Is there a gap in a qubit chain with the moves 010 ↔ 100 and 101 ↔ 110?

Each site of an infinite chain has the states |0⟩, |1⟩, and H = Σhᵢ, where hᵢ acts on 3 consecutive sites as P₁ + P₂ + P₃, with orthogonal projectors on
P₁: |010⟩ − |100⟩
P₂: 2|101⟩ − |110⟩
P₃: the span of |001⟩, |011⟩, |111⟩
Bound Δ, the infimum of the positive spectrum over all finite defects and domain walls between zero-energy states.

All bounds are rounded outwards (lower ones down, upper ones up). The percentage width comes from the printed bounds, as does the percentage after “at least”, which is rounded down.

The moves conserve the count N(1). Up to period 3, the repeating pattern on which no term acts is 0.

Upper bounds. H maps a finite defect in such patterns only to other shapes and positions of it, and any positive level among these is at least Δ (z is the Bloch phase per step, tried at ±1). A search of hundreds of defects for low levels gave this example:
- …000 1 000… only hops, in steps of 1. On it 2H = 4 − z − z⁻¹. At z = 1 this is 1.

On 4 sites, h₁+h₂ splits the strings on which it acts into connected classes:
0001: 1
0010 0100 1000: [[3,−1,0], [−1,2,−1], [0,−1,1]]/2, characteristic polynomial (x − 1)(4x² − 8x + 1), eigenvalues (2 − √3)/2, 1, (2 + √3)/2
0011 (and 2 more with this spectrum): 2
0101 0110 1001: [[13,−4,−5], [−4,12,0], [−5,0,15]]/10, characteristic polynomial (x − 2)(10x² − 20x + 9), eigenvalues (10 − √10)/10, (10 + √10)/10, 2
1010 1100: [[13,−9], [−9,7]]/10, characteristic polynomial 10x² − 20x + 1, eigenvalues (10 − 3√10)/10, (10 + 3√10)/10
1011 1101 1110: [[9,−2,0], [−2,5,−2], [0,−2,6]]/5, eigenvalues 3/5, 7/5, 2

On 5 sites, h₁+h₂+h₃ has these lowest classes:
00001: 1
00010 00100 01000 10000: [[3,−1,0,0], [−1,4,−1,0], [0,−1,2,−1], [0,0,−1,1]]/2, characteristic polynomial (x − 1)(2x³ − 8x² + 8x − 1), eigenvalues 0.145, 1, 1.40, 2.45
00101 00110 01001 10001: [[23,−4,−5,0], [−4,22,0,0], [−5,0,20,−5], [0,0,−5,15]]/10, characteristic polynomial 20x⁴ − 160x³ + 463x² − 572x + 253, eigenvalues 1.11, 1.75, 2.25, 2.89
01010 01100 10010 10100 11000: [[18,−9,−5,0,0], [−9,17,0,0,0], [−5,0,20,−5,0], [0,0,−5,18,−9], [0,0,0,−9,7]]/10, characteristic polynomial 400x⁵ − 3200x⁴ + 9180x³ − 11200x² + 5225x − 576, eigenvalues 0.156, 0.748, 1.71, 2.47, …
10101 10110 11001 11010 11100: [[21,−4,−9,0,0], [−4,20,0,−4,0], [−9,0,17,0,0], [0,−4,0,15,−9], [0,0,0,−9,17]]/10, characteristic polynomial 1250x⁵ − 11250x⁴ + 37925x³ − 58875x² + 41333x − 10476, eigenvalues 0.616, 0.932, 1.91, 2.58, …
10111 11011 11101 11110: [[14,−2,0,0], [−2,10,−2,0], [0,−2,10,−2], [0,0,−2,11]]/5, characteristic polynomial (x − 2)(x − 3)(25x² − 100x + 92), eigenvalues (10 − 2√2)/5, 2, (10 + 2√2)/5, 3

A short certificate, checked exactly, is M = 0.02{h₁,h₂} + 0.3{h₂,h₃} + 0.68{h₃,h₄} + 0.3{h₁,h₃} + 0.7{h₂,h₄} + {h₁,h₄} + ΣᵢΣ_P aᵢ(P) Pᵢ ≥ 0, where h = ΣP:
projector | a₁, a₂, a₃, a₄ | 1 − Σa
P₁ | 0.01, 0.5, 0.15, −0.63 | 0.97
P₂ | 1, 0.8, −0.2, −1.57 | 0.97
P₃ | 0.02, 0, 0, 0.01 | 0.97
The anticommutators have total weight 1 at each distance up to 3, as in H², and farther terms commute and have products ≥ 0. So the translates of M add up to at most H² − 0.97H, and Δ ≥ 0.97.

Lower bounds. Let εₘ be the least nonzero level of m consecutive terms with open ends. Terms more than 2 apart commute, so their products are ≥ 0, and ‖h‖ ≤ 1. Squaring the block and adding its translates, as Knabe did, then gives Δ ≥ (mεₘ − 2²)/(m − 2), which no length below makes positive. More flexibly, a semidefinite program makes Σᵢⱼhᵢhⱼ/(m − |i − j|) − γΣhᵢ/m + Y⊗1 − 1⊗Y ≥ 0 on the block, where Y acts on the excited states of m − 1 terms, within each class of strings that they connect. Over all translates Y cancels and only distant products are missing, so H² ≥ γH and Δ ≥ γ.
m | largest matrix | εₘ ≥ | in the class of | unknowns in Y | γ | seconds
3 | 5 | 0.1453 | 00010 | 25 | 0.999999 | 0.03
4 | 9 | 0.1463 | 000010 | – | not run | <0.01
5 | 14 | 0.1464 | 0000010 | – | not run | 0.01
6 | 28 | 0.1464 | 00000010 | – | not run | 0.02
7 | 48 | 0.1464 | 000000010 | – | not run | 0.03
8 | 90 | 0.1464 | 0000000010 | – | not run | 0.06
9 | 165 | 0.1464 | 00000000010 | – | not run | 0.1

What mattered at m = 3. Each version of that inequality is limited by a worst block state (uncertified), whose products at distance 0, 1, … add up to about the best γ, in units of its energy. With Y = 0 it has 8, 55, 37% of its energy on successive terms, whereas Y forces equal shares.
version | % of its energy in the leading parts of h | products by distance | γ
Y = 0 | P₁: 87, P₃: 12, P₂: 1 | 1.000, −1.091, −0.192 | none
full | P₃: 100 | 1.000, ≈0, ≈0 | 0.999999

So 0.999999 ≤ Δ ≤ 1, a width of under 0.001% of the upper bound. The level ε₉ ≤ 0.1465, with 38, 57, 5, <1, ≈0, ≈0, ≈0, ≈0, ≈0% of its energy on successive terms, lies at least 85% below Δ: the ends put it inside the bulk gap.